Delsarte–Yudin and Cohn–Woo three-point bounds for 34 particles on the sphere S¹³ with the long-range repulsion −r

N = 34 classical particles lie on the unit sphere in ℝ¹⁴, and r is the chord between two. The energy E sums −r over all 561 pairs, and E₀ is its minimum.

Bounds are rounded outwards (lower ones down, upper ones up). The percentages that pairs and triples leave or close come from the printed bounds, and shares of the slack are rounded so that they add up.

With t = x·y = 1 − r²/2, a pair has f(t) = −(2 − 2t)^(1/2). The zonal polynomials of S¹³ are P₁ = t, P₂ = (14t² − 1)/13, P₃ = (16t³ − 3t)/13, P₄ = (96t⁴ − 32t² + 1)/65, … By the addition theorem, each structure factor S_k = 1 + (1/17) Σ_pairs P_k(t) is a sum of squares. For h = Σ c_k P_k,
E = 578 c₀ − 17 h(1) + Σ_pairs (f − h) + 17 Σ_(k≥1) c_k S_k,
so E₀ ≥ 578 c₀ − 17 h(1) if h ≤ f and c₁, c₂, … ≥ 0.

Where should h touch f? The uniform moments are ⟨t^j⟩ = 0, 1/14, 0, 3/224, … If S₁ to S_m vanished, a particle's 33 partners would have Σ t^j = 34⟨t^j⟩ − 1 = −1, 10/7, −1, −61/112, … up to j = m. Rule m, the Gauss or Radau quadrature for these sums, puts w partners at each root t of a polynomial. As f's derivatives are nonnegative, its Hermite interpolant there is an h ≤ f. Each has c_k ≥ 0, and proves E₀ ≥ 17 Σ w f. The last column is the rule's own 1 + Σ w P_(m+1)(t), which no real configuration can make negative. All entries are calculated from the unrounded t and w.
m | polynomial | t (w) | f(t) | lower bound | S_(m+1)
1 | 33t + 1 | −1/33 (33) | −1.435 | −805.31 | −1.5
2 | (t + 1)(224t − 3) | −1 (1.42), 0.013 (31.58) | −2.000, −1.405 | −802.443 | −0.52
3 | 133t² + 91t − 3 | −0.716 (2.73), 0.032 (30.27) | −1.852, −1.392 | −802.152 | 1.9
At m = 4, the rule has a root outside (−1, 1). Rule 3 has S₅ = 0.90, S₆ = 0.91, S₇ = 0.99, S₈ = 1.0, S₉ = 1.0, and nothing negative up to k = 16, so by duality those degrees add nothing.

For an explicit h of degree 3, round the nodes to −0.7, −0.7, 0, 0 (doubled where h is tangent). Calculated unrounded and shown to 6 decimals, f's divided differences are
order 0: −1.843909, −1.843909, −1.414214, −1.414214
order 1: 0.542326, 0.61385, 0.707107
order 2: 0.102178, 0.133223
order 3: 0.044351
h = −1.843909 + 0.542326(t + 0.7) + 0.102178(t + 0.7)² + 0.044351(t + 0.7)²t
= −1.414214 + 0.707107t + 0.164269t² + 0.044351t³
= −1.40248 + 0.715423 P₁ + 0.152535 P₂ + 0.036035 P₃.
Here f − h = (t + 0.7)²t² f⁽⁴⁾(ξ)/24 ≥ 0, h(1) = −0.498487 and E₀ ≥ −802.16.

Could real particles follow rule 3? Call its shells A, B. The polynomials ℓ_a = Σ ℓ_ak P_k that are 1 on shell a and 0 on the others are 0.0422 − 1.3383 P₁, 0.9578 + 1.3383 P₁. Sums of their products would be uniform averages, so a pair in shell c, at t, would carry 34 Σ ℓ_ak ℓ_bk P_k(t)/n_k − ℓ_a(1)δ_bc − ℓ_b(1)δ_ac triangles with the other sides a and b, where n_k = 1, 14 counts harmonics. The table uses the unrounded t and ℓ.
ab on c | Gram determinant | count
AA on A | −1.27 | −0.46
AB on A | 0.007 | 2.19
BB on A | 0.484 | 28.08
AA on B | 0.007 | 0.198
AB on B | 0.484 | 2.533
BB on B | 0.997 | 26.737
The count is negative for AA on A. About one particle, each of its B partners would see others at azimuthal cosines −0.717 (×2.533), 0.031 (×26.737), so (from the unrounded values) their structure factors on S¹² would start 0, 0, 0.08, 1.83, 0.93, 0.88.

For three distinct particles x, y, z let u = x·y, v = x·z, p = y·z − uv and q = (1 − u²)(1 − v²). The zonal polynomials of the azimuths about x become Q₀ = 1, Q₁ = p, Q₂ = (13p² − q)/12, Q₃ = (5p³ − pq)/4, Q₄ = (85p⁴ − 30p²q + q²)/56, Q₅ = (323p⁵ − 170p³q + 15pq²)/168, … Averaged over triples, M_k[i, j] = 32⟨u^i v^j Q_k⟩ + ⟨u^(i+j) (1 − u²)^k⟩ is positive semidefinite, by the same addition theorem, and the Gram determinant requires q ≥ p². A semidefinite program adds this up to total degree D, and interval arithmetic verifies its bound.
D | moments | nearest shells t (w) with w > 0.06, uncertified | lower bound | seconds
6 | 22 | −1 (0.3), −0.65 (2.4), 0.01 (24.4), 0.1 (5.9) | −802.1320 | 0.08
8 | 40 | −1 (0.1), −0.82 (1.7), −0.06 (15.3), 0.08 (15.6), 0.4 (0.2) | −802.0702 | 0.3
10 | 66 | −1 (0.3), −0.8 (1.3), −0.29 (0.6), −0.01 (26.3), 0.2 (4.4) | −802.0610 | 1.3
12 | 101 | −0.99 (0.2), −0.81 (1.7), −0.05 (1.6), 0.003 (27.8), 0.31 (1.7) | −802.0572 | 1.6
14 | 146 | −1 (0.1), −0.81 (1.7), 0 (29.4), 0.31 (1.7) | no gain | 4.6
16 | 203 | −1 (0.1), −0.81 (1.7), 0 (29.4), 0.31 (1.7) | no gain | 14

The best of 1000 numerical descents has, numerically, 2 kinds of site (20 + 14). Its pairs lie at t = −1 (×7), −0.809 (×20), −1/6 (×42), 0 (×430), 1/6 (×42), 0.309 (×20), where f = −2.000, −1.902, −1.528, −1.414, −1.291, −1.176 (at the unrounded t). Its verified energy gives −802.0572 ≤ E₀ ≤ −802.0433. Random positions average −785.79, so the correlation energy (the amount that the upper bound saves) is 16.25. Pairs alone leave 0.67% of the correlation energy. Triples close 18.4% of that at D = 6, 75.3% at D = 8, 83.7% at D = 10, 87.2% at D = 12, 87.2% at D = 14 and 87.2% at D = 16, leaving 0.086%.

At D = 8 the gain over pairs (uncertified) falls to 66% without M₀, 18% without M₁ and 49% without M₂. It stays above 95% without any one of q ≥ p², M₃ and M₄. At D = 14, S₁ to S₅ are 0, 0.0012, 0, 2.1, 0.50 in the relaxed optimum (where 0 means under 10⁻⁴) and 0, 0.0030, 0, 2.2, 0.34 in the trial. On the trial, the certificate's slack comes from M₂ (52%), penalized triangles (32%), pairs off the contacts (11%) and smaller terms (5%). No pair's slack can exceed the gap, so interval bounds on it show that a ground state has every r in [0.2, 0.5] or [0.79, 2].